The third electron miniband of a CdZnSe/ZnSe superlattice with seven layers in 14 nm

At zero in-plane momentum, an electron's envelope u(z) has H = −(d/dz) p (d/dz) + V, with p = (38.1/m) meV nm² for a relative mass m. These model layers repeat without end:

layer | material | d (nm) | V (meV) | m
1 | ZnSe | 2 | 250 | 0.16
2 | Cd0.3Zn0.7Se | 2.5 | 0 | 0.14
3 | ZnSe | 2 | 250 | 0.16
4 | Cd0.3Zn0.7Se | 1.5 | 0 | 0.14
5 | ZnSe | 1 | 250 | 0.16
6 | Cd0.3Zn0.7Se | 2.5 | 0 | 0.14
7 | Cd0.15Zn0.85Se | 2.5 | 120 | 0.15

Enclose miniband 3 for all Bloch vectors, in meV.

All bounds are rounded outwards (lower ones down, upper ones up). Widths, gaps and percentages come from the printed bounds.

A free (Neumann) cut lets u jump, so it can only lower the levels. A hard (Dirichlet) one forces u = 0, and can only raise them. Neither leaves any dependence on the Bloch vector. Cutting all seven interfaces leaves boxes with levels V + p(jπ/d)², from j = 0 if free and j = 1 if hard. Here p ≈ 238.1, 272.143, 238.1, 272.143, 238.1, 272.143, 254.0 and pπ²/d² ≈ 587.5, 429.8, 587.5, 1194, 2350, 429.8, 401.1. Rounded outwards, the free levels start 0, 0, 0, 120 and the hard ones 430, 430, 522, 838.

Cutting through the middles of layers 1, 3 and 5 leaves three wells.

between layers | lowest free levels ≥ | lowest hard levels ≤
1 and 3 | 87.9, 312.5 | 150.3, 591.3
3 and 5 | 110.9, 487.4 | 321.4
5 and 1 | 69.1, 208.3 | 117.0, 320.8, 629.6

Sorted, these put miniband 3 in [110.9, 320.8] and miniband 4 above 208.3, which doesn't separate them.

Each level is certified by a count. A layer's solution with end values u and w gives ⟨H − E⟩ = a(u² + w²) − 2buw, where q = √(|E − V|/p), a = pq cot qd and b = pq/sin qd (hyperbolic if E < V). Adding these forms gives an exact Schur complement, a cyclic matrix in which neighbouring interfaces couple by −b (the last by +b if u is antiperiodic). So the levels below E number Σ ⌊qd/π⌋, over layers with E > V, plus that matrix's negative pivots (Wittrick–Williams).

By Floquet theory the bottom of miniband 3 is the third periodic level. At E = 178.5, with p and q unrounded in the later columns:

layer | E − V | q | qd | a | b
1 | −71.5 | 0.5480 | 1.096 | 163.302 | 98.192
2 | 178.5 | 0.8099 | 2.025 | −107.530 | 245.235
3 | −71.5 | 0.5480 | 1.096 | 163.302 | 98.192
4 | 178.5 | 0.8099 | 1.215 | 81.949 | 235.145
5 | −71.5 | 0.5480 | 0.548 | 261.494 | 226.613
6 | 178.5 | 0.8099 | 2.025 | −107.530 | 245.235
7 | 58.5 | 0.4799 | 1.200 | 47.422 | 130.797

From the interface before layer 1, the diagonal is 210.724, 55.772, 55.772, 245.251, 343.443, 153.964, −60.108 and the corner entry −130.797. These rounded entries have pivots 211, 10.0, −5948, 247, 119, −276, 1.2, of the same signs as the exact ones, so the count is 0 + 2 = 2 and the bottom is above 178.5.

The top of miniband 3 is the third antiperiodic level. At E = 192.2:

layer | E − V | q | qd | a | b
1 | −57.8 | 0.4927 | 0.985 | 155.312 | 101.775
2 | 192.2 | 0.8404 | 2.101 | −134.053 | 265.096
3 | −57.8 | 0.4927 | 0.985 | 155.312 | 101.775
4 | 192.2 | 0.8404 | 1.261 | 73.316 | 240.169
5 | −57.8 | 0.4927 | 0.493 | 257.087 | 228.758
6 | 192.2 | 0.8404 | 2.101 | −134.053 | 265.096
7 | 72.2 | 0.5332 | 1.333 | 32.841 | 139.346

From the interface before layer 1, the diagonal is 188.153, 21.259, 21.259, 228.628, 330.403, 123.034, −101.212 and the corner entry 139.346. These rounded entries have pivots 188, −33.8, 2101, 224, 72.5, −598, −0.29, of the same signs as the exact ones, so the count is 0 + 3 = 3 and the top is below 192.2.

Bisecting on the same count gives the levels for each choice of cut:

cut at | bottom ≥ | top ≤ | excess over the last row's width | time
every interface | 0 | 522 | 3738% | –
every barrier | 110.9 | 320.8 | 1443% | 0.5 s
middle of layer 1 only | 177.4 | 192.4 | 10% | 0.1 s on average
middle of layer 2 only | 113 | 257 | 959% | –
middle of layer 3 only | 160.6 | 204.1 | 220% | –
middle of layer 4 only | 178.3 | 250.6 | 432% | –
middle of layer 5 only | 142 | 243 | 643% | –
middle of layer 6 only | 114.4 | 208.8 | 594% | –
middle of layer 7 only | 178.3 | 210.0 | 133% | –
no cut | 178.58 | 192.18 | – | 79 ms

The free cut in layer 5 loses about 37 at the bottom. Adding γu² just after it and subtracting γu² just before it changes nothing in the uncut crystal, but makes the bound 166.22 at γ = −90, 178.58 at γ = −180 and 150.84 at γ = −360 meV nm. These γ are chosen from the uncut crystal's edge state, as about half, once and twice its p(du/dz)/u ≈ −181 there.

With no cut, the bottom is also at most 178.59 and the top at least 192.17, so the width lies in [13.58, 13.60]. Miniband 2 ends in [113.50, 113.51], so the gap below lies in [65.07, 65.09]. Miniband 4 starts in [258.41, 258.42], so the gap above lies in [66.23, 66.25].